Completing the square for a linear-plus-quadratic potential in three dimensions

(a) A particle in three dimensions has H = −∇² + V with V = r²/4 + r/4 (ħ²/2m = 1). E₀ is its lowest energy. Bound E₀ from below by factorizing H, and from above by a trial state.
(b) As in (a), with V = r²/2 + r/4.
(c) As in (a), with V = 9r² + r/4.

Bounds are rounded outwards (lower ones down, upper ones up). Gaps, and the percentages by which bounds miss, come from the rounded numbers as printed.

(a) The ground state has no node, so work among radial states. Here ∇²ψ = ψ″ + 2ψ′/r, with weight r².

For real W(r), integrating ‖ψ′ + Wψ‖² by parts gives H = A†A + U, with A = d/dr + W and U = V + div W − W², where div W = W′ + 2W/r (it is enough to treat ψ that vanish near r = 0). As A†A ≥ 0, E₀ ≥ inf U, and a number lies under U if the difference can be written with no negative term.

With W = ar, U = (1/4 − a²)r² + r/4 + 3a, and inf U is largest near a = 0.500. For W = r/2,
  div W = 3/2 and W² = r²/4
  U = r/4 + 3/2
  U − 3/2 = r/4 ≥ 0
so E₀ ≥ 3/2 = 1.5.

With W = br + a, U = (1/4 − b²)r² + (1/4 − 2ab)r + 3b − a² + 2a/r, and inf U is largest near a = 0.115 and b = 0.500. For W = r/2 + 1/8,
  div W = 3/2 + 1/(4r) and W² = r²/4 + r/8 + 1/64
  U = r/8 + 95/64 + 1/(4r)
  r(U − 147/80) = r²/8 − 113r/320 + 1/4 = (1/8)(r − 113/80)² + 31/51200 ≥ 0
so E₀ ≥ 147/80 = 1.8375.

Upper bound. The mean energy of any trial state is at least E₀. The state ψ = e^(−a²r²/2) has ⟨rⁿ⁺²⟩/⟨rⁿ⟩ = (n + 3)/(2a²) and ⟨r⟩ = 2/(√π·a), and kinetic energy 3a²/2. So ⟨H⟩ = 3a²/2 + 3/(8a²) + 1/(2√π·a), which has a minimum near a = 0.753, and a = 3/4 gives E₀ ≤ 27/32 + 2/3 + 2/(3√π) = 145/96 + 2/(3√π) < 1.88655.

So 1.83750 ≤ E₀ ≤ 1.88655, a gap of 2.6% of the zero-point energy. Numerically (uncertified) E₀ ≈ 1.886187. On the same scale the lower bounds 1.50000 and 1.83750 miss it by 20% and 2.6%, and the upper by 0.019%. In the numerical state, and for the last W, ⟨A†A⟩ makes up 2% of E₀ − 147/80 and ⟨U − 147/80⟩ the other 98%.

(b) With W = ar, U = (1/2 − a²)r² + r/4 + 3a, and inf U is largest near a = 0.707. For W = 7r/10,
  div W = 21/10 and W² = 49r²/100
  U = r²/100 + r/4 + 21/10
  U − 21/10 = r²/100 + r/4 ≥ 0
so E₀ ≥ 21/10 = 2.1.

Upper bound. The state ψ = e^(−a²r²/2) has ⟨rⁿ⁺²⟩/⟨rⁿ⟩ = (n + 3)/(2a²) and ⟨r⟩ = 2/(√π·a), and kinetic energy 3a²/2. So ⟨H⟩ = 3a²/2 + 3/(4a²) + 1/(2√π·a), which has a minimum near a = 0.873, and a = 7/8 gives E₀ ≤ 147/128 + 48/49 + 4/(7√π) < 2.4505.

So 2.1000 ≤ E₀ ≤ 2.4505, a gap of 14% of the zero-point energy. Numerically (uncertified) E₀ ≈ 2.45024. On the same scale the lower bound misses it by 14%, and the upper by 0.011%. In the numerical state, ⟨A†A⟩ makes up 2% of E₀ − 21/10 and ⟨U − 21/10⟩ the other 98%.

(c) With W = ar, U = (9 − a²)r² + r/4 + 3a, and inf U is largest near a = 3.00. For W = 3r,
  div W = 9 and W² = 9r²
  U = r/4 + 9
  U − 9 = r/4 ≥ 0
so E₀ ≥ 9.

With W = br + a, U = (9 − b²)r² + (1/4 − 2ab)r + 3b − a² + 2a/r, and inf U is largest near a = 0.0207 and b = 3.00. For W = 3r + 1/60,
  div W = 9 + 1/(30r) and W² = 9r² + r/10 + 1/3600
  U = 3r/20 + 32399/3600 + 1/(30r)
  r(U − 457/50) = 3r²/20 − 101r/720 + 1/30 = (3/20)(r − 101/216)² + 167/311040 ≥ 0
so E₀ ≥ 457/50 = 9.14.

Upper bound. The state ψ = e^(−a²r²/2) has ⟨rⁿ⁺²⟩/⟨rⁿ⟩ = (n + 3)/(2a²) and ⟨r⟩ = 2/(√π·a), and kinetic energy 3a²/2. So ⟨H⟩ = 3a²/2 + 27/(2a²) + 1/(2√π·a), which has a minimum near a = 1.74, and a = 87/50 gives E₀ ≤ 22707/5000 + 3750/841 + 25/(87√π) < 9.16251.

So 9.14000 ≤ E₀ ≤ 9.16251, a gap of 0.25% of the zero-point energy. Numerically (uncertified) E₀ ≈ 9.162490. On the same scale the lower bounds 9.00000 and 9.14000 miss it by 1.8% and 0.25%, and the upper by 0.00022%. In the numerical state, and for the last W, ⟨A†A⟩ makes up under 1% of E₀ − 457/50 and ⟨U − 457/50⟩ the rest.